A correlation in the Ising model with couplings of both signs on the square lattice with two types of bond

The infinite square lattice has sites A and B in each cell (x,y). With a bare letter meaning cell 0, the bonds of type 1 are the translates of A–A(0,1), A–B and A–B(−1,0); those of type 2 are the translates of B–B(0,1). Each site has a spin + or −, and δᵢⱼ is 1 for equal spins and 0 otherwise. The Boltzmann weight has a factor (2/3)^δᵢⱼ for each bond of type 1 and (5/3)^δᵢⱼ for each bond of type 2. Up to a shift of the energy's zero, that is H = −ΣJσᵢσⱼ with βJ₁ = −0.203 and βJ₂ = 0.255. Bound ⟨δᵢⱼ⟩ on sites A and B, averaged over the lattice's symmetries, in any periodic Gibbs state.

Bounds are rounded outwards (lower ones down, upper ones up), and the gaps between them come from the printed numbers.

Averaging over lattice symmetries and reversing all spins keeps a state Gibbs. In a Gibbs state any finite set of free sites has Boltzmann probabilities given its boundary (the Dobrushin–Lanford–Ruelle equations), but the boundary's distribution is unknown. So any quantity's average lies between its least and greatest conditional mean, and terms that average to zero by symmetry may be added to it first. The tables give these conditional means, with one boundary state for each distinct row of means, and in each ⟨X⟩ is the wanted average.

Let site 0 = A be free, with the boundary 1 = A(0,1), 2 = A(0,−1), 3 = B, 4 = B(−1,0). Take X = (δ₀₃ + δ₀₄)/2.
boundary | odds +:− | X
++++ | 16:81 | 16/97
+++− | 4:9 | 1/2
+−++ | 4:9 | 4/13
X is least at ++++, so ⟨X⟩ ≥ 16/97. X is greatest at +++−, so ⟨X⟩ ≤ 1/2.

Let sites 0 = B(−1,0) and 1 = A be free, with the boundary 2 = A(−1,0), 3 = B(−1,1), 4 = B(−1,−1), 5 = A(0,1), 6 = A(0,−1), 7 = B. Take X = δ₀₁, Y = (δ₀₅ + δ₀₆)/2, V = (δ₁₃ + δ₁₄)/2 and W = δ₀₂. By symmetry ⟨Y⟩ = ⟨V⟩ and ⟨X⟩ = ⟨W⟩.
boundary | odds ++:+−:−+:−− | X | Y | V | W | X + (5/24)(Y − V) + (1/32)(X − W) | X + (2/9)(Y − V) − (1/27)(X − W)
++++++ | 400:2025:324:729 | 0.325 | 0.697 | 0.208 | 0.697 | 0.415 | 0.447
+++++− | 100:225:81:81 | 181/487 | 325/487 | 181/487 | 325/487 | 0.424 | 0.448
++++−+ | 100:225:81:81 | 181/487 | 1/2 | 181/487 | 325/487 | 0.389 | 0.411
++++−− | 100:100:81:36 | 136/317 | 1/2 | 181/317 | 200/317 | 0.408 | 0.421
+++−−+ | 100:100:81:36 | 136/317 | 117/317 | 181/317 | 200/317 | 0.381 | 0.392
+++−−− | 900:400:729:144 | 0.480 | 0.402 | 0.750 | 0.598 | 0.404 | 0.407
++−+++ | 16:81:36:81 | 97/214 | 97/214 | 1/2 | 97/214 | 0.444 | 0.443
++−++− | 4:9:9:9 | 13/31 | 13/31 | 1/2 | 13/31 | 0.403 | 0.401
++−+−+ | 4:9:9:9 | 13/31 | 1/2 | 1/2 | 13/31 | 0.419 | 0.419
++−+−− | 4:4:9:4 | 8/21 | 1/2 | 1/2 | 8/21 | 0.381 | 0.381
++−−−+ | 4:4:9:4 | 8/21 | 13/21 | 1/2 | 8/21 | 0.406 | 0.407
++−−−− | 36:16:81:16 | 52/149 | 97/149 | 1/2 | 52/149 | 0.3805 | 0.383
+−−+++ | 16:81:100:225 | 241/422 | 97/422 | 153/211 | 97/422 | 0.479 | 1703/3798
+−−++− | 4:9:25:25 | 29/63 | 13/63 | 34/63 | 13/63 | 0.399 | 0.377
+−−+−+ | 4:9:25:25 | 29/63 | 1/2 | 34/63 | 13/63 | 0.460 | 0.442
+−−+−− | 36:36:225:100 | 136/397 | 1/2 | 136/397 | 72/397 | 0.3804 | 0.372
+−−−−+ | 36:36:225:100 | 136/397 | 325/397 | 136/397 | 72/397 | 0.447 | 0.442
+−−−−− | 324:144:2025:400 | 0.250 | 0.838 | 0.188 | 0.162 | 0.388 | 0.391
X + (5/24)(Y − V) + (1/32)(X − W) is least at +−−+−−, so ⟨X⟩ ≥ 0.3804. X + (2/9)(Y − V) − (1/27)(X − W) is greatest at +−−+++, so ⟨X⟩ ≤ 1703/3798.

Using every such identity gives a linear program for the boundary states' probabilities. Each row below adds one set of free sites, which replaces any that it contains. Gaps are relative to |⟨δᵢⱼ⟩ − 1/2|, the distance from random states, which is 0.0917 at the last row's midpoint.
region added | unknowns | ⟨δᵢⱼ⟩ ≥ | ⟨δᵢⱼ⟩ ≤ | gap | time
each single site | 10 | 0.307 | 0.500 | 210% | 0.02 s
B(−1,0), A | 20 | 0.380 | 0.441 | 67% | 0.01 s
A, A(0,1) | 34 | 0.382 | 0.436 | 59% | 0.02 s
B, B(0,1) | 48 | 0.382 | 0.433 | 56% | 0.03 s
B(−1,0), A, A(0,1) | 78 | 0.388 | 0.428 | 44% | 0.05 s
B(−1,−1), B(−1,0), A | 128 | 0.392 | 0.424 | 35% | 0.1 s
B(−1,0), A, B(−1,1), A(0,1) | 72 | 0.392 | 0.424 | 35% | 0.03 s
A, B(−1,1), A(0,1), B(0,1), A(0,2) | 116 | 0.397 | 0.417 | 22% | 0.07 s
B(−1,0), A, B(−1,1), A(0,1), B(0,1), A(0,2) | 256 | 0.4037 | 0.4130 | 10% | 0.5 s
A, B, A(0,1), B(0,1), A(1,1), A(0,2), B(0,2) | 528 | 0.4044 | 0.4122 | 8.5% | 2 s

In row 9, the range is [0.3876, 0.4486] from one region and its own symmetries alone, the same with identities between single sites and [0.4036, 0.4137] with some of those between pairs. With the weight (2/3)^(δᵢⱼ) changed to w^(δᵢⱼ), row 9 gives [0.2262, 0.3229] at w = 1/3, [0.3346, 0.3677] at w = 1/2, [0.4456, 0.4490] at w = 4/5 and [0.4667, 0.4687] at w = 7/8.